Frustrating spins 7/2 on a 5-site fragment of the triangular lattice

All 5 sites have spin s = 7/2. H = Σ J Sᵢ·Sⱼ over 5 bonds:
J = 2 on 1–3, 3–4, 4–5
J = −1 on 2–5
J = x on 1–4
As x rises from 0, bound the first point x* at which the ground state's total spin changes.

Bounds are rounded outwards (lower ones down, upper ones up), and the intercepts and slopes of the states' lines are rounded up. Percentages come from the printed bounds.

Write H = A + xB. For x ≤ 0, Lieb–Mattis applies to the sublattices {1,4} and {2,3,5}, of spins 2×7/2 = 7 and 3×7/2 = 21/2, so S = 7/2. Let E be the lowest energy with S = 7/2, and F that of the other 17 sectors. Certified diagonalization (0.1 s) gives, at x = 0:
S | multiplets | energy ≥ | slope ⟨B⟩ ≤
1/2 | 80 | −73.524 | 11.612
3/2 | 154 | −80.584 | 11.869
5/2 | 216 | −87.875 | 11.965
7/2 | 260 | −95.225 | 11.981
9/2 | 280 | −93.439 | 11.406
11/2 | 280 | −91.029 | 10.745
13/2 | 264 | −87.797 | 10.076
The 11 sectors left out have energy ≥ −83.470.

Split B into solvable pieces:
  S₁·S₄ ≥ −(7/2)×(7/2 + 1) = −15.75
So B ≥ −15.75. By Weyl, F ≥ −93.439 − 15.75x while E's state at x = 0 gives E ≤ −95.224 + 11.981x, so x* ≥ 1.785/27.731 ≥ 0.0643.

E and F are concave, so they lie above their chords and below their states' lines ⟨A⟩ + x⟨B⟩. The spin holds while one of E's lines is under F's chords, and has changed once one of F's lines is under E's chords. A coarse scan first finds the spin changed at x = 1.5, so start there.
x = 1.5: E ≥ −77.702 with line −94.221 + 11.014x, and F ≥ −81.128 (S = 11/2) with line −81.627 + 0.334x.
  −95.224 + 11.981x minus F's chord is −1.785 at 0 and 3.8755 at 1.5, so x* ≥ 1.5×1.785/5.6605 ≥ 0.47.
  −81.627 + 0.334x minus E's chord is 13.598 at 0 and −3.424 at 1.5, so x* ≤ 1.5×13.598/17.022 ≤ 1.20.
x = 1: E ≥ −83.387 with line −95.002 + 11.617x, and F ≥ −83.146 (S = 9/2) with line −91.398 + 8.253x.
  [0, 1] is safe: at worst, at 1, −83.385 < −83.146.
  −95.002 + 11.617x minus F's chord is −0.239 at 1 and 3.5515 at 1.5, so x* ≥ 1 + 0.5×0.239/3.7905 ≥ 1.031.
  −91.398 + 8.253x minus E's chord is 0.242 at 1 and −1.3165 at 1.5, so x* ≤ 1 + 0.5×0.242/1.5585 ≤ 1.078.
x = 1.1: E ≥ −82.229 with line −94.922 + 11.541x, and F ≥ −82.353 (S = 9/2) with line −90.717 + 7.605x.
  −94.922 + 11.541x minus F's chord is −0.235 at 1 and 0.1261 at 1.1, so x* ≥ 1 + 0.1×0.235/0.3611 ≥ 1.0650.
  −90.717 + 7.605x minus E's chord is 0.275 at 1 and −0.1225 at 1.1, so x* ≤ 1 + 0.1×0.275/0.3975 ≤ 1.0692.
x = 1.067: E ≥ −82.6096 with line −94.9515 + 11.5671x, and F ≥ −82.6071 (S = 9/2) with line −90.9531 + 7.822x.
  [1, 1.067] is safe: at worst, at 1.067, −82.609 < −82.608.
  −94.9515 + 11.5671x minus F's chord is −0.0023043 at 1.067 and 0.12531 at 1.1, so x* ≥ 1.067 + 0.033×0.0023043/0.1276143 ≥ 1.0675.
  −90.9531 + 7.822x minus E's chord is 0.002574 at 1.067 and −0.1199 at 1.1, so x* ≤ 1.067 + 0.033×0.002574/0.122474 ≤ 1.0677.

So 1.0675 ≤ x* ≤ 1.0677. The width is 0.019% of the lower end, and Weyl's bound reached 6.0% of that end. To first order in x, S = 9/2 would cross at (−93.439 + 95.225)/(11.981 − 11.406) ≈ 3.11. Classical spins start to cant near 1.00. Further diagonalization finds a ground state with S = 9/2 at x = 1.07; S = 11/2 at x = 1.5; S = 13/2 at x = 2; S = 15/2 at x = 3, 5 and 10.